A Delsarte–Yudin test of an eigenspace embedding of the Grassmann graph of 2-dimensional subspaces of GF(2)⁴ as a ground state of exp(−r²) on S¹³

N = 35 classical particles lie on the unit sphere in ℝ¹⁴, and r is the chord between two. The energy E sums exp(−r²) over all 595 pairs, and E₀ is its minimum. The candidate is the vertices of the Grassmann graph of 2-dimensional subspaces of GF(2)⁴, which is distance-regular with intersection array {18, 8; 1, 9}, projected on the eigenspace 3 of its adjacency matrix and normalized.

Bounds are rounded outwards (lower ones down, upper ones up). Unlike other decimals, differences from a bound (also as percentages) use its printed value.

A vertex has 18, 16 others at graph distances 1, 2. The eigenvalue equation for the inner products t_i at distance i reads 18t₁ = 3, 1 + 9t₁ + 8t₂ = 3t₁, so they are 1/6, −1/4. Their squares sum to 5/2 over all vertices, which confirms the dimension 35/(5/2) = 14.

With t = x·y = 1 − r²/2, a pair has f(t) = exp(2t − 2). The zonal polynomials of S¹³ are P₁ = t, P₂ = (14t² − 1)/13, P₃ = (16t³ − 3t)/13, P₄ = (96t⁴ − 32t² + 1)/65, … Decimals are calculated from unrounded values, and then rounded.
t | partners n | f | P₂ | P₃ | P₄
−1/4 | 16 | 0.082085 | −1/104 | 1/26 | −1/104
1/6 | 18 | 0.1888756 | −11/234 | −23/702 | 1/351
So E/N = ½ Σ n f = 2.35656. The candidate's structure factors S_k = 1 + Σ n P_k are S₁ = 0, S₂ = 0, S₃ = 40/39, S₄ = 35/39, so it's a 2-design. Any configuration's S_k are sums of squares, and for h = Σ c_k P_k,
2E/N = 35c₀ − h(1) + Σ n (f − h) + Σ_(k≥1) c_k S_k.
A bound needs h ≤ f and c₁, c₂, … ≥ 0.

Interpolating f at its own −1/4, −1/4, 1/6, 1/6 gives Newton coefficients 0.082085, 0.16417, 0.2211059, 0.1689195, and h = 0.1550022 + 0.3028762 P₁ + 0.2575972 P₂ + 0.1372471 P₃. It proves E₀/N ≥ 2.2861, and misses the candidate by (c₃S₃)/2 ≈ 0.070.

In an ideal 3-design, the 34 partners would have Σt = −1, Σt² = 3/2, Σt³ = −1. Gauss quadrature puts them at the roots of 40t² + 26t − 1, that is at −0.6864, 0.0364, with weights 3.1, 30.9. Let h touch f nearby. The divided differences of f at −2/3, −2/3, 0, 0 are
order 0: 0.03567399, 0.03567399, 0.1353353, 0.1353353
order 1: 0.07134799, 0.1494919, 0.2706706
order 2: 0.1172159, 0.1817679
order 3: 0.09682804
Newton's products expand as
t + 2/3 = 2/3 + P₁
(t + 2/3)² = 65/126 + (4/3) P₁ + (13/14) P₂
(t + 2/3)²t = 2/21 + (91/144) P₁ + (26/21) P₂ + (13/16) P₃
So h = 0.1529296 + 0.2888258 P₁ + 0.2287257 P₂ + 0.07867278 P₃. The slack f − h = (t + 2/3)²t² f⁽⁴⁾(ξ)/24 is nonnegative, like every derivative of f. Hence E₀/N ≥ (35c₀ − h(1))/2 ≈ (35 × 0.1529296 − 0.7491539)/2, and
2.3016 ≤ E₀/N ≤ 2.3566.

These bounds differ by 0.0550, which is 19% of the 0.294 saved over random positions. Of the slack, 7.8% comes from t = −1/4, 18.7% from t = 1/6 and 73.5% from S₃. The candidate is not a ground state: numerical descent reaches a verified E/N ≤ 2.3080, which is below the candidate's E/N by 0.0486, or 88% of the gap. So 2.3016 ≤ E₀/N ≤ 2.3080.

Lower degrees give 2.16 (degree 1, contacts at −0.029) and 2.281 (degree 2, contacts at −1, 0.015).